Partition function of an Ising ferromagnet on a small-world ring

Spins σ = ±1 on sites a to n have H = −ΣJσσ′ over 23 bonds.
J = 1: ag, cd, cn, de, ef, gh, gl, hl, hm, hn, ij, il, jk, kl, lm, mn
J = 2: bc, fg, hi
J = 3: ab, an, el, gk
Bound ln Z at kT = 4.

Bounds are rounded outwards (lower ones down, upper ones up), and the gaps between them come from the printed numbers.

As a trial state, keep only the tree ab, an, bc, de, el, fg, gk, gl, hi, hl, hm, hn, jk. Correlations multiply along it, with t₁ = tanh(1/4) = 0.2449, t₂ = tanh(1/2) = 0.4621 and t₃ = tanh(3/4) = 0.6351, so the other bonds' J⟨σσ⟩ are: ag via nhl, t₁³t₃; cd via banhle, t₁³t₂t₃³; cn via ba, t₂t₃²; ef via lg, t₁t₂t₃; gh via l, t₁²; ij via hlgk, t₁³t₂t₃; il via h, t₁t₂; kl via g, t₁t₃; lm via h, t₁²; mn via h, t₁². Gibbs–Bogoliubov adds (3t₁² + t₁t₂ + t₁t₃ + t₁t₂t₃ + t₂t₃² + t₁³t₃ + t₁³t₂t₃ + t₁³t₂t₃³)/T to 14 ln 2 + 4 ln cosh(3/4) + 3 ln cosh(1/2) + 6 ln cosh(1/4), so ln Z ≥ 11.463. Retuning the tree's correlations gives 11.624, with gl moving most, to 0.64.

If a random tree contains each bond with probability ρ, then H is the mean of tree models with couplings J/ρ, and convexity bounds ln Z from above. With the two trees
ab, ag, an, bc, cd, el, fg, hi, hl, hm, hn, jk, kl
ab, an, cn, de, ef, el, gh, gk, gl, ij, il, lm, mn
equally likely, ln Z ≤ 14 ln 2 + 3 ln cosh(3/4) + 8 ln cosh(1/2) + (3/2) ln cosh(1) + (1/2) ln cosh(3/2) ≤ 12.519. Weighting all spanning trees by Π|J| makes ρ = |J| times the effective resistance: it runs from about 0.29 on gl to about 0.81 on ab. The unrounded values give 12.502.

Any n sites can hold Σρ ≤ n − 1, and within that limit the best ρ evens out |J|/ρ. Taking the densest part each time, and then contracting it, gives the bonds among a, b, c, n, with Σ|J| = 9 for three tree bonds; then gk, with Σ|J| = 3 for one tree bond; then el, with Σ|J| = 3 for one tree bond; then ag, ef, fg, gh, gl, hi, hl, hm, hn, il, kl, lm, mn, with Σ|J| = 15 for six tree bonds; then cd, de, ij, jk, with Σ|J| = 4 for two tree bonds. So ln Z ≤ 14 ln 2 + 5 ln cosh(3/4) + 6 ln cosh(5/8) + 2 ln cosh(1/2) ≤ 12.339, whatever the signs.

Splitting Z by the relative signs of some spins merges them into one, which feels the sum of their fields. Each line bounds one branch's ln Z with its own best ρ, after any constant ΣJσσ′/T among the merged spins.
h = l: field 3e + 2g + 3i + k + 2m + n; 1/4 + 13 ln 2 + 8 ln cosh(3/4) + 2 ln cosh(5/8) + 2 ln cosh(1/2) ≤ 11.935
h = −l: field −3e + i − k + n; −1/4 + 13 ln 2 + 5 ln cosh(3/4) + 4 ln cosh(1/2) + 2 ln cosh(3/8) + ln cosh(1/4) ≤ 10.702
h = l = f: field 4e + 4g + 3i + k + 2m + n; 1/4 + 12 ln 2 + 3 ln cosh(1) + 4 ln cosh(3/4) + 2 ln cosh(5/8) + 2 ln cosh(1/2) ≤ 11.510
h = l = −f: field 2e + 3i + k + 2m + n; 1/4 + 12 ln 2 + 5 ln cosh(3/4) + 6 ln cosh(1/2) ≤ 10.580
h = −l = f: field −2e + 2g + i − k + n; −1/4 + 12 ln 2 + 5 ln cosh(3/4) + 3 ln cosh(1/2) + 2 ln cosh(3/8) + ln cosh(1/4) ≤ 9.888
h = −l = −f: field −4e − 2g + i − k + n; −1/4 + 12 ln 2 + ln cosh(1) + 5 ln cosh(3/4) + 2 ln cosh(1/2) + 2 ln cosh(3/8) + ln cosh(1/4) ≤ 10.202
The table sums Z over these branches and those of further splits, giving each its own retuned tree for the lower bound. The spins are picked greedily for the upper bound, in an untimed search. Gaps are relative to ln Z − 14 ln 2, which by enumeration is 2.154.
spins merged | ln Z ≥ | ln Z ≤ | gap | time
hl | 11.712 | 12.191 | 22% | 0.1 s
hlf | 11.740 | 12.132 | 18% | 0.2 s
hlfj | 11.765 | 12.089 | 15% | 0.3 s
hlfjm | 11.784 | 12.050 | 12% | 0.6 s
hlfjma | 11.800 | 12.010 | 9.7% | 1 s
hlfjmac | 11.833 | 11.959 | 5.8% | 2 s
hlfjmacd | 11.848 | 11.907 | 2.7% | 2 s

Of five rings of 3 bonds, none is frustrated; of nine rings of 4 bonds, none is frustrated. Enumeration gives the levels −34 (×2), −30 (×4), −28 (×4), −26 (×14), … and ln Z = 11.858. Bethe's choice ρ = 1 gives 11.592, which the bounds already show to be too low. At other temperatures, without branching, ln Z is bounded as follows.
T | tree ≥ | exact | reweighted ≤
16 | 9.81 | 9.83 | 9.88
8 | 10.14 | 10.22 | 10.40
2 | 18.15 | 18.24 | 18.67
1 | 34.73 | 34.74 | 34.79